Forces and potentials from energy bounds for ¹A′ and ³A′ in LiHeH⁴⁺ (isosceles triangle with apex angle 90°, R = 1.25 bohr)

Two electrons move in the continuum around fixed nuclei: He and H are each a distance R from Li, at an angle of 90°, where R = 1.25. In atomic units Ĥ = h₁ + h₂ + 1/r₁₂, with h = −∇²/2 − 2/r_He − 3/r_Li − 1/r_H. Energies omit the nuclear repulsion, 3/1.25 + 6/1.25 + 2/1.768 ≈ 8.331. The point group is Cs, with He at (0.86, 0, 0), Li at (−0.35, −0.30, 0) and H at (−0.66, 0.91, 0). In each of the sectors ¹A′ (totally symmetric) and ³A′, the levels are E₀ ≤ E₁ ≤ …, with each multiplet counted once. What does an enclosure of E₀ prove about the exact state?

Bounds are rounded outwards (lower ones and ρ down, upper ones up), and the factor 2λ + 2c − s is rounded up. Relative widths come from the printed numbers.

Certified lower bounds on the levels of h include −6.978 (1a′), −4.627 (2a′), −3.501 (3a′) and −2.635 (4a′). Their sums bound the levels of Ĥ, as the repulsion is positive. Bazley's projection, 1/r₁₂ ≥ (Q r₁₂ Q)⁻¹ with Q spanned by the pairs of 23 orbitals, restores part of it:

sector | some low configurations without repulsion | Bazley's E₀ ≥ | Bazley's E₁ ≥
¹A′ | (1a′)² −13.956, 1a′ 2a′ −11.605, 1a′ 3a′ −10.479 | −12.440 | −10.588
³A′ | 1a′ 2a′ −11.605, 1a′ 3a′ −10.479, 1a′ 4a′ −9.613 | −10.827 | −9.718

A normalized ψ of K correlated Gaussians has λ = ⟨Ĥ⟩ and r = (Ĥ − λ)ψ. Even with half its kinetic energy, h is certified to stay above −12.2. So with T the electrons' kinetic energy and any s > 0, Ĥ + c ≥ (T + s)/2 for c = 24.4 + s/2. Given ρ ≤ E₁ and μ ≥ ⟨r|(Ĥ + c)⁻¹|r⟩, the weighted Temple inequality bounds λ − E₀ by ε = μ(ρ + c)/(ρ − λ). Where Bazley's bound on E₀ is closer, ε is the distance to that. The part χ of ψ orthogonal to the exact state lies above ρ and has ⟨χ|Ĥ − E₀|χ⟩ ≤ ε, so ‖χ‖² ≤ b = ε/(ρ − λ) and ⟨χ|T|χ⟩ ≤ τ = 2ε + (2λ + 2c − s)b. By hydrogen's inequality ⟨χ|1/r|χ⟩ ≤ ‖χ‖‖∇χ‖, its 1/r₁₂ is at most √(bτ), and its Σ1/r over both electrons twice that. For an operator A ≥ 0, √⟨A⟩ obeys the triangle inequality, so the exact mean lies between the two values (√⟨ψ|A|ψ⟩ ± √⟨χ|A|χ⟩)², once the larger is divided by 1 − b. Each step is rounded outwards, with μ covering the rounding of λ, and each ± has one more unit in its last digit for the rounding of the root before it.

¹A′ has ρ = −10.588, s = 5 and c = 26.9. Some smaller bases give:

K | λ | μ | ε | b | τ | √(T in ψ) ± √τ | exact T
32 | −12.3233 | 0.00375 | 0.0353 | 0.0204 | 0.564 | 2.646 ± 0.752 | [3.5, 11.8]
64 | −12.32467 | 0.000486 | 0.00457 | 0.00264 | 0.0730 | 2.646 ± 0.272 | [5.6, 8.6]
128 | −12.324858 | 5.31×10⁻⁵ | 0.000499 | 0.000288 | 0.00796 | 2.6455 ± 0.0894 | [6.53, 7.49]

At K = 256 (44 s), λ = −12.3248757 and μ = 7.00×10⁻⁶. Rounding up, ε = 0.0000658, b = 0.0000658/1.7368757 = 3.79×10⁻⁵, τ = 2·0.0000658 + 24.16·3.79×10⁻⁵ = 0.00105 and √(bτ) = 0.000200.

A | mean in ψ | its root ± √(bound in χ) | exact mean | relative width
T | 6.99884 | 2.6455 ± 0.0326 | [6.82, 7.18] | 5.1%
1/r₁₂ | 1.45996 | 1.2083 ± 0.0143 | [1.425, 1.495] | 4.8%
Σ1/r_He | 1.97622 | 1.4058 ± 0.0201 | [1.92, 2.04] | 6.1%
Σ1/r_Li | 5.06935 | 2.2515 ± 0.0201 | [4.97, 5.17] | 3.9%
Σ1/r_H | 1.62319 | 1.2740 ± 0.0201 | [1.57, 1.68] | 6.8%

³A′ has ρ = −9.718, s = 5 and c = 26.9. Some smaller bases give:

K | λ | μ | ε | b | τ | √(T in ψ) ± √τ | exact T
32 | −10.8127 | 0.00379 | 0.0143 | 0.0131 | 0.385 | 2.732 ± 0.622 | [4.4, 11.4]
64 | −10.81412 | 0.000560 | 0.00878 | 0.00802 | 0.236 | 2.732 ± 0.487 | [5.0, 10.5]
128 | −10.81433 | 7.49×10⁻⁵ | 0.00118 | 0.00108 | 0.0318 | 2.732 ± 0.180 | [6.5, 8.5]

At K = 256 (42 s), λ = −10.814363 and μ = 1.16×10⁻⁵. Rounding up, ε = 0.000182, b = 0.000182/1.096363 = 0.000167, τ = 2·0.000182 + 27.18·0.000167 = 0.00491 and √(bτ) = 0.000906.

A | mean in ψ | its root ± √(bound in χ) | exact mean | relative width
T | 7.46378 | 2.7320 ± 0.0702 | [7.08, 7.86] | 10%
1/r₁₂ | 0.76991 | 0.8774 ± 0.0302 | [0.71, 0.83] | 16%
Σ1/r_He | 2.97533 | 1.7249 ± 0.0427 | [2.82, 3.13] | 10%
Σ1/r_Li | 3.89583 | 1.9738 ± 0.0427 | [3.72, 4.07] | 9.0%
Σ1/r_H | 1.40990 | 1.1874 ± 0.0427 | [1.31, 1.52] | 15%

The total energy E is E₀ ∈ [λ − ε, λ] plus the centres' own [8.3313, 8.3314]. The virial theorem gives the force on a uniform stretch, −R dE/dR = E + ⟨T⟩:

state | E | E + ⟨T⟩ | dE/dR | the frame tends to
¹A′ | [−3.9937, −3.9934] | [2.8263, 3.1866] | [−2.55, −2.26] | expand
³A′ | [−2.4833, −2.4829] | [4.5967, 5.3771] | [−4.31, −3.67] | expand

The exact means are ordered (with overlapping ones in braces) as follows.
T: {¹A′, ³A′}
1/r₁₂: ³A′ < ¹A′
Σ1/r_He: ¹A′ < ³A′
Σ1/r_Li: ³A′ < ¹A′
Σ1/r_H: ³A′ < ¹A′